Weighted cluster bounds for the infinite-U Hubbard model on a branched chain with four sites per cell at n = 3/4

Spin-½ electrons move on an infinite one-dimensional lattice with sites A, B, C and D in each cell, and the operators c are projected so that no site is doubly occupied. Each cell's bonds, with the far end's cell offset in brackets, are of four types:
  α: A–C
  β: A–D
  γ: B–D
  δ: D–D(1)
Coordination numbers are 2 for A, 1 for B and C, and 4 for D.

  H = −Σ_bonds t T_ij,

with T_ij = Σ_σ (c†_iσ c_jσ + h.c.) and n_i = n_i↑ + n_i↓. Here t = 1. There are n = 3/4 electrons per site, or 3 per cell, and e is the ground-state energy per site. How well do clusters of 2 to 10 sites bound e from below?

Bounds are rounded outwards (lower ones down, upper ones up), and levels are rounded down unless marked “about”; a tiny safety margin can shift even round values. Unless stated otherwise, gaps and percentages come from the printed numbers.

Single bonds. Sharing each site's terms equally among its bonds writes H − μ Σ n_i, with μ = 2, as a sum of two-site operators h.
  α, 1 per cell (1 = A, 2 = C): h = −T_12 − n_1 − 2 n_2. With N = 0 to 2 electrons the lowest levels are 0, −1.5 − 0.5√5 ≥ −2.6181 and −3.
  β, 1 per cell (1 = A, 2 = D): h = −T_12 − n_1 − 0.5 n_2. The levels are 0, −0.75 − 0.25√17 ≥ −1.7808 and −1.5.
  γ, 1 per cell (1 = B, 2 = D): h = −T_12 − 2 n_1 − 0.5 n_2. The levels are 0, −2.5 and −2.5.
  δ, 1 per cell (1 = D, 2 = D): h = −T_12 − 0.5(n_1 + n_2). The levels are 0, −1.5 and −1.
A cell has ⟨Σ n_i⟩ = 3, so e ≥ [−3 − 1.7808 − 2.5 − 1.5 + 2 × 3]/4 = −0.6952.

Upper bounds come from trial states. Uncorrelated sites, filled at random, have energy 0. A Fermi sea with one fixed spin direction on each site (a net spin of 0.38 per site) gives e ≤ −0.4542. Matrix-product states of bond dimension 16, 40 and 100 give e ≤ −0.4583, −0.4614 and −0.4615. A gap is the distance from a lower bound to −0.4615, relative to the energy 0.4615 gained over the uncorrelated sites.

Anderson's clusters. Averaging a ground state over the lattice's symmetries keeps its energy and gives equivalent terms equal means. So if a cluster operator h has the same total coefficient, for each type of term, as one cell of H − μ Σ n_i, then 4e − 3μ = ⟨h⟩, which is at least the lowest level λ of h over all sectors of particle number and Sᶻ. Each bound has its own best μ, and a cluster's means refer to a mixture of the lowest states of h with the right density. Several clusters (I, II, …) may share h, and then their λ add. In equal sharing, each of them counts once for every symmetric copy that it has per cell. The table gives the lower bound on e when each total is shared equally, and when the shares are optimized. Sites are named by position, so B1 is site B of cell 1.
row | sites | bonds | largest sector | equal weights | optimized | gap | seconds
(a) | A0 B0 D0; A0 C0 D0; A0 D0 D1 | 1β 1γ; 1α 1β; 1β 1δ | 6 | −0.6864 | −0.5868 | 27% | <0.1
(b) | A0 C0 D0; B0 D0 D1 | 1α 1β; 1γ 1δ | 6 | −0.6437 | −0.6248 | 35% | <0.1
(c) | A0 B0 C0 D0; A0 B0 D0 D1 | 1α 1β 1γ; 1β 1γ 1δ | 12 | −0.6080 | −0.5433 | 18% | 0.1
(d) | A0 B0 C0 D0; A0 C0 D0 D1 | 1α 1β 1γ; 1α 1β 1δ | 12 | −0.5920 | −0.5690 | 23% | 0.1
(e) | A0 B0 C0 D0 D1 | 1α 1β 1γ 1δ | 30 | −0.5317 | −0.5196 | 13% | <0.1
(f) | A0 B0 C0 D0 A1 D1 | 1α 2β 1γ 1δ | 90 | −0.5400 | −0.5157 | 12% | 0.1
(g) | D0 A1 B1 C1 D1 D2 | 1α 1β 1γ 2δ | 90 | −0.5142 | −0.4915 | 6.5% | 0.1
(h) | A0 B0 C0 D0 A1 B1 D1 | 1α 2β 2γ 1δ | 210 | −0.5315 | −0.5084 | 10% | 0.3
(i) | B0 D0 A1 B1 C1 D1 D2 | 1α 1β 2γ 2δ | 210 | −0.5131 | −0.4894 | 6.0% | 0.4
(j) | A0 B0 C0 D0 A1 B1 C1 D1 | 2α 2β 2γ 1δ | 560 | −0.5078 | −0.5078 | 10% | 0.2
(k) | A0 C0 D0 A1 B1 C1 D1 D2 | 2α 2β 1γ 2δ | 560 | −0.5194 | −0.4865 | 5.4% | 0.4
(l) | A0 B0 C0 D0 A1 B1 C1 D1 D2 | 2α 2β 2γ 2δ | 1680 | −0.4982 | −0.4802 | 4.1% | 2
(m) | D0 A1 B1 C1 D1 A2 B2 D2 D3 | 1α 2β 2γ 3δ | 1680 | −0.5325 | −0.4774 | 3.4% | 3
(n) | A0 B0 C0 D0 A1 B1 C1 D1 A2 D2 | 2α 3β 2γ 2δ | 4200 | −0.4956 | −0.4788 | 3.7% | 69
(o) | D0 A1 B1 C1 D1 A2 B2 C2 D2 D3 | 2α 2β 2γ 3δ | 4200 | −0.4991 | −0.4717 | 2.2% | 6
With equal weights (f), (h), (k), (m) and (o) each lose to some smaller cluster. Optimized, (g) with 6 sites beats every equal-weight row.

Number the sites as listed, from 1. Row (a) has bonds β 13, γ 23 in I, α 12, β 13 in II and β 12, δ 23 in III. Its optimized weights, at μ = 1.2, round to
  h on I = −0.06 T_13 − T_23 − 0.08 n_1 − 1.2 n_2 − 0.87 n_3.
  h on II = −T_12 − 0.84 n_1 − 1.2 n_2.
  h on III = −0.94 T_12 − T_23 − 0.28 n_1 − 0.48 n_2 + 0.15 n_3.
With 0, 1, 2, … electrons the lowest levels are about 0.00, −2.05, −2.154, −2.150 on I; 0.00, −2.036, −2.040, −2.040 on II; 0.00, −1.67, −1.755, −0.61 on III. The proved minima give e ≥ [−2.1538 − 2.0401 − 1.7551 + 1.2 × 3]/4 ≥ −0.5873. A separate certificate, not shown, has less rounded coefficients, and its own minima over all particle numbers give −0.5868.

Row (f) has bonds α 13, β 14 56, γ 24, δ 46. Its optimized weights, at μ = 1.18, round to
  h = −T_13 − 0.73 T_14 − 0.27 T_56 − T_24 − T_46 − 1.01 n_1 − 0.17 n_5 − 1.18 n_2 − 1.18 n_3 − 0.87 n_4 − 0.31 n_6.
The levels are about 0.00, −2.61, −4.51, −5.35, −5.602, −5.603, −4.72. The proved minimum gives e ≥ [−5.6031 + 1.18 × 3]/4 ≥ −0.5158. A separate certificate with less rounded coefficients gives −0.5157.

Row (g) has bonds α 24, β 25, γ 35, δ 15 56. Its optimized weights, at μ = 1.11, round to
  h = −T_24 − T_25 − T_35 − (T_15 + T_56)/2 − 1.11 n_2 − 1.11 n_3 − 1.11 n_4 − 0.26(n_1 + n_6)/2 − 0.85 n_5.
The levels are about 0.00, −2.70, −4.45, −5.11, −5.296, −5.294, −4.44. The proved minimum gives e ≥ [−5.2961 + 1.11 × 3]/4 ≥ −0.4916. A separate certificate with less rounded coefficients gives −0.4915.

Row (m) has bonds α 24, β 25 68, γ 35 78, δ 15 58 89. In its certificate, at μ = 1.04, h is the sum over rows of the coefficient times the average of the operators.
operators | equal share | mean at equal shares (uncertified) | optimized coefficient, rounded
T_ij on β bonds, total −1:
  T_25 | 1/2 | 0.56 | −0.76
  T_68 | 1/2 | 0.55 | −0.24
T_ij on γ bonds, total −1:
  T_35 | 1/2 | 0.45 | −0.64
  T_78 | 1/2 | 0.55 | −0.36
T_ij on δ bonds, total −1:
  T_15 | 1/3 | 0.45 | −0.3
  T_58 | 1/3 | 0.32 | −0.55
  T_89 | 1/3 | 0.51 | −0.15
n_i on A, total −1.04:
  n_2 | 1/2 | 0.52 | −0.98
  n_6 | 1/2 | 0.86 | −0.06
n_i on B, total −1.04:
  n_3 | 1/2 | 0.86 | −0.64
  n_7 | 1/2 | 0.86 | −0.4
n_i on D, total −1.04:
  n_1 | 1/4 | 0.83 | −0.03
  n_5 | 1/4 | 0.56 | −0.65
  n_8 | 1/4 | 0.46 | −0.35
  n_9 | 1/4 | 0.87 | −0.01
The terms that leave no choice add −T_24 − 1.04 n_4.
The levels are about 0.00, −2.28, −3.67, −4.44, −4.82, −5.002, −5.029, −5.030, −4.85, −4.16. The proved minimum gives e ≥ [−5.0303 + 1.04 × 3]/4 ≥ −0.4776. A separate certificate with less rounded coefficients gives −0.4774. Equal weights let ⟨n_9⟩ exceed ⟨n_8⟩ by 0.41, and the optimum brings both to about 0.61.

Reweighting (m) gains 0.0551, or 78% of its gap at equal weights. By the unrounded bounds of separate runs, reweighting only n_i gives 80% of that gain and only T_ij gives 5%.

The gap 0.0159 of (m) splits among the terms of H by the difference of their uncertified means:
term | coefficient per site | mean in the bound | in the best trial state | part of the gap
T_ij on α bonds | −0.25 | 0.46526 | 0.43187 | 0.00835
T_ij on β bonds | −0.25 | 0.58957 | 0.60383 | −0.00357
T_ij on γ bonds | −0.25 | 0.39234 | 0.41933 | −0.00675
T_ij on δ bonds | −0.25 | 0.46242 | 0.39112 | 0.01783
These approximate parts add up to 0.01586.

Result: −0.4717 ≤ e ≤ −0.4615, a gap of 2.2%. The lower bound comes from row (o), by a separate certificate that is not shown. The best mean-field energy found, −0.4542, is too high by 0.0073 to 0.0175.